Ground state of a quantum graph with one independent loop and four Dirichlet ends

The wires are AB, AC, BD, BE, EF, FG, GH, GJ, HI, HJ, JK, AO, EO, FO, GO of length 1. On each, the Hamiltonian is −d²/dx². At an end marked O, ψ = 0. At the vertices A to K, ψ is continuous and its outgoing slopes add up to zero. Bound the lowest level λ₁.

Bounds are rounded outwards (lower ones down, upper ones up), and the tabulated energies are rounded up. Gaps come from the printed bounds.

The total length is 15, and cutting AC, BD, HI or JK would isolate a part from O, so rearrangement onto an interval with one free end gives λ₁ ≥ π²/900 ≥ 0.0109.

The torsion function w solves −w″ = 1. Its vertex values, named after the vertices, obey Σ(own − neighbour's)/ℓ = Σℓ/2, summed over a vertex's wires, of lengths ℓ:

6A − 2B − 2C = 3
−2A + 6B − 2D − 2E = 3
−2A + 2C = 1
−2B + 2D = 1
−2B + 6E − 2F = 3
−2E + 6F − 2G = 3
−F + 4G − H − J = 2
−2G + 6H − 2I − 2J = 3
−2H + 2I = 1
−2G − 2H + 6J − 2K = 3
−2J + 2K = 1

So (A, B, C, D, E, F, G, H, I, J, K) = (169, 222, 198, 251, 159, 168, 258, 374, 403, 374, 403)/58.

wire | ℓ | w, with x from the first end | maximum | ∫w | ∫w²
AB | 1 | 169/58 + 41x/29 − x²/2 | 111/29 at B | 3.454 | 12.00
AC | 1 | 169/58 + x − x²/2 | 99/29 at C | 3.247 | 10.57
BD | 1 | 111/29 + x − x²/2 | 4.328 at D | 4.161 | 17.34
BE | 1 | 111/29 − 17x/29 − x²/2 | 111/29 at B | 3.368 | 11.44
EF | 1 | 159/58 + 19x/29 − x²/2 | 2.956 at x = 19/29 | 2.902 | 8.43
FG | 1 | 84/29 + 119x/58 − x²/2 | 129/29 at G | 3.756 | 14.31
GH | 1 | 129/29 + 5x/2 − x²/2 | 187/29 at H | 5.532 | 30.93
GJ | 1 | 129/29 + 5x/2 − x²/2 | 187/29 at J | 5.532 | 30.93
HI | 1 | 187/29 + x − x²/2 | 6.948 at I | 6.782 | 46.01
HJ | 1 | 187/29 + x/2 − x²/2 | 6.573 at x = 1/2 | 6.532 | 42.66
JK | 1 | 187/29 + x − x²/2 | 6.948 at K | 6.782 | 46.01
AO | 1 | 169/58 − 70x/29 − x²/2 | 2.914 at A | 1.540 | 3.08
EO | 1 | 159/58 − 65x/29 − x²/2 | 2.741 at E | 1.454 | 2.74
FO | 1 | 84/29 − 139x/58 − x²/2 | 84/29 at F | 1.532 | 3.05
GO | 1 | 129/29 − 229x/58 − x²/2 | 129/29 at G | 2.307 | 6.97

For a positive function, the least value of −w″/w is a lower bound (Barta), so λ₁ ≥ 1/max w ≥ 0.1439. As a trial state, w gives λ₁ ≤ ∫w/∫w² ≈ 58.88/286.5, at most 0.2056.

Grounding one more vertex (ψ = 0 there) gives a lowest level of at most λ₂. The new torsion function peaks at 143/21 for A, 173/26 for B, 172/25 for C, 6.791 for D, 32/5 for E, 11/2 for F, 23/6 for G, 3.982 for H, 4.118 for I, 3.982 for J and 4.118 for K. With G grounded it has A = 8/3, B = 10/3, C = 19/6, D = 23/6, E = 2, F = 7/6, H = 2, I = 5/2, J = 2, K = 5/2 and peaks at D, so Barta gives λ₂ ≥ 0.260.

With more digits, the energy of w is 58.879/286.48 ≈ 0.20553, and its variance is 15/286.48 − 0.20553² ≈ 0.01012. Temple's bound is 0.20553 − 0.01012/(0.26 − 0.20553), so λ₁ ≥ 0.0197, no better than Barta's 0.1439. Each further step solves −v″ = w and replaces w by v. The table gives its energy and variance, and Temple's bound both with λ₂ ≥ 0.26 and with λ₂ ≥ 0.359, which an exact count of levels proves.

step | upper | variance | lower, with 0.26 | with 0.359 | smaller gap/upper | time so far
1 | 0.20553 | 0.01012 | 0.0197 | 0.1395 | 32% | <1 ms
2 | 0.18898 | 0.00100 | 0.1748 | 0.1830 | 3.2% | 2 ms
3 | 0.18484 | 0.00026 | 0.1813 | 0.1833 | 0.83% | 4 ms
4 | 0.183741 | 6.8×10⁻⁵ | 0.18284 | 0.18335 | 0.21% | 6 ms

With the bound on λ₂ at 1.95 times the last energy, this converges slowly. On a wire of length ℓ, a solution of energy k² is fixed by its end values, which allows an exact count. The number of levels below k² is Σ⌊kℓ/π⌋ plus the number of negative Gaussian pivots of the vertex matrix with diagonal Σ cot kℓ and off-diagonals −1/sin kℓ.

Here every kℓ is below π, so only the pivots count.

k | pivots, A to K | count
0.4281 | 6.57, 5.69, 1.17, 1.05, 4.20, 5.19, 7.65, 5.82, 1.19, 2.65, 0.00083 | 0
0.4282 | 6.57, 5.69, 1.17, 1.05, 4.20, 5.19, 7.65, 5.81, 1.19, 2.65, −3.6×10⁻⁵ | 1

The count alone gives 0.183269 ≤ λ₁ ≤ 0.183356. The iteration's best lower bound is sharper, so in all 0.18335 ≤ λ₁ ≤ 0.183356.